A ground-state bootstrap for a spin-½ chain of period two with XYY, ZX and Z terms

Each cell n ∈ ℤ has two spins ½, with Pauli matrices (Xₙ, Yₙ, Zₙ) and (X′ₙ, Y′ₙ, Z′ₙ), and

H = Σₙ [−X′ₙYₙ₊₁Y′ₙ₊₁ − Z′ₙXₙ₊₁ + Z′ₙ].

Without a trial state, bound ⟨XₙXₙ₊₁⟩ and the energy per cell, e, in every translation-invariant ground state.

Bounds are rounded outwards (lower ones down, upper ones up). Widths and percentages come from the printed bounds.

A ground state is stationary and no local operator A can lower its energy, so ⟨[H, A]⟩ = 0 and ⟨A†[H, A]⟩ ≥ 0. For example,

[H, Xₙ] = 2i(X′ₙ₋₁ZₙY′ₙ),
[H, Zₙ] = 2i(Z′ₙ₋₁Yₙ − X′ₙ₋₁XₙY′ₙ),
[H, X′ₙ] = 2i(Y′ₙ − Y′ₙXₙ₊₁ + X′ₙ₋₁YₙZ′ₙ),
[H, Z′ₙ] = 2i(−X′ₙ₋₁YₙX′ₙ + Y′ₙYₙ₊₁Y′ₙ₊₁).

A semidefinite program over locally translation-invariant density matrices on five spins (ordered 1, 1′, 2, …) gives only ⟨XₙXₙ₊₁⟩ ≥ −1. Each line adds one equation, or the real part of one inequality, rescaled and with its strings translated to the origin. It was picked for its gain and brevity, from up to 12 violated ones tried at that step. Its value at the previous optimum and the program's new bound follow. Any last steps that gained almost nothing are left out.
- A = Y₂ + iZ′₁Z₂: ⟨2Z′₁X₂ + X′₁Y₂Y′₂⟩ ≥ 2 (was 0.00), and still ⟨XₙXₙ₊₁⟩ ≥ −1.
- A = X′₁Y₂ − 2iY′₁Y₂ − 2Y′₁Z₂: ⟨4X₁ + 9Z′₁ + 8Z′₁X₂ − 5X′₁Y₂Y′₂⟩ ≤ −4 (was 8.00), and now ⟨XₙXₙ₊₁⟩ ≥ 0.106.
- A = Y′₁Y₂Y′₂X₃: ⟨Z′₁X₃ − Y′₁Y₂X′₂ + X′₁Y₂Y′₂X₃ + Y′₁Y₂X′₂X₃⟩ = 0 (was −0.50), and now ⟨XₙXₙ₊₁⟩ ≥ 0.190.
- A = X′₁Z₂ + Y′₁Y₂ − 2iY′₁Z₂: ⟨2X₁ + 6Z′₁ + 4Z′₁X₂ − 3X′₁Y₂Y′₂ + 2Y′₁Z₂Y′₂⟩ ≤ −4 (was −3.93), and now ⟨XₙXₙ₊₁⟩ ≥ 0.197.

Starting afresh from ⟨XₙXₙ₊₁⟩ ≤ 1:
- A = Y₂ + iZ′₁Z₂: ⟨2Z′₁X₂ + X′₁Y₂Y′₂⟩ ≥ 2 (was 0.00), and still ⟨XₙXₙ₊₁⟩ ≤ 1.
- A = Y′₁Y₂Y′₂X₃: ⟨Z′₁X₃ − Y′₁Y₂X′₂ + X′₁Y₂Y′₂X₃ + Y′₁Y₂X′₂X₃⟩ = 0 (was 1.00), and now ⟨XₙXₙ₊₁⟩ ≤ 0.926.
- A = Y′₁Z₂X′₂: ⟨X′₁Z₂X′₂ − Y′₁Z₂Y′₂ + Z′₁X₂Z′₂ + Y′₁Z₂Y′₂X₃⟩ = 0 (was −0.16), and now ⟨XₙXₙ₊₁⟩ ≤ 0.924.

Starting afresh from e ≤ 2.171:
- A = Y₁X′₁ − 2iY₁Y′₁ + iZ₁X′₁: ⟨8X₁ − 8Z′₁ + 2X₁Z′₁ + 12Z′₁X₂ − 4X₁X₂ − 4Z′₁Z′₂ − 2X₁Z′₁X₂ + 5X′₁Y₂Y′₂ + 4Z′₁X₂Z′₂⟩ ≥ 4 (was −42.70), and now e ≤ 0.692.
- A = X′₁Z₂ − iY′₁Z₂: ⟨Z′₁ − X′₁Y₂Y′₂⟩ ≤ −1 (was 0.94), and now e ≤ −0.306.
- A = 2Y₂ + iZ′₁Z₂: ⟨5Z′₁X₂ + X′₁Y₂Y′₂⟩ ≥ 4 (was −2.91), and now e ≤ −1.647.

The state may be averaged over complex conjugation and over the Pauli strings that commute with H, which settles many equations. With the remaining ones that fit the window (for single strings A within it), and the inequalities of all A on k adjacent spins, the bounds are as follows. Where a smaller program happened to certify slightly more, the tables keep its bound. Widths are those of e, relative to the estimate |e| ≈ 2.15482 from the trial state below.

spins | k | equations | ⟨XₙXₙ₊₁⟩ | e | width / |e| | time
4 | 1 | 0 | −1 to 1 | −2.334 to 0.001 | 108% | 0.07 s
5 | 2 | 4 | 0.562 to 0.914 | −2.171 to −1.991 | 8.4% | 0.1 s
6 | 3 | 12 | 0.91003 to 0.91069 | −2.15484 to −2.15467 | 0.0079% | 0.7 s
7 | 4 | 49 | 0.9093 to 0.9116 (unconverged) | −2.1558 to −2.1538 (unconverged) | 0.093% | 5 s

A matrix-product state of bond dimension 16 has ⟨XₙXₙ₊₁⟩ = 0.9103 and proves e ≤ −2.15482. On seven spins:

conditions | ⟨XₙXₙ₊₁⟩
equations only | −0.751 to 0.9111
equations, k = 1 | −0.736 to 0.9111
equations, k = 2 | 0.671 to 0.91069
equations, k = 3 | 0.91021 to 0.91069
equations, k = 4 | 0.9093 to 0.9116 (unconverged)
e ≤ −2.15482 only | 0.9084 to 0.9122
equations, k = 4, e ≤ −2.15482 | 0.9095 to 0.9113 (unconverged)

Without a trial state, the best bounds are 0.91021 ≤ ⟨XₙXₙ₊₁⟩ ≤ 0.91069 and −2.15484 ≤ e ≤ −2.15467. They come from the first table's row for six spins, except for the lower bound on ⟨XₙXₙ₊₁⟩, from the second table's row “equations, k = 3”. The programs' certificates are not printed.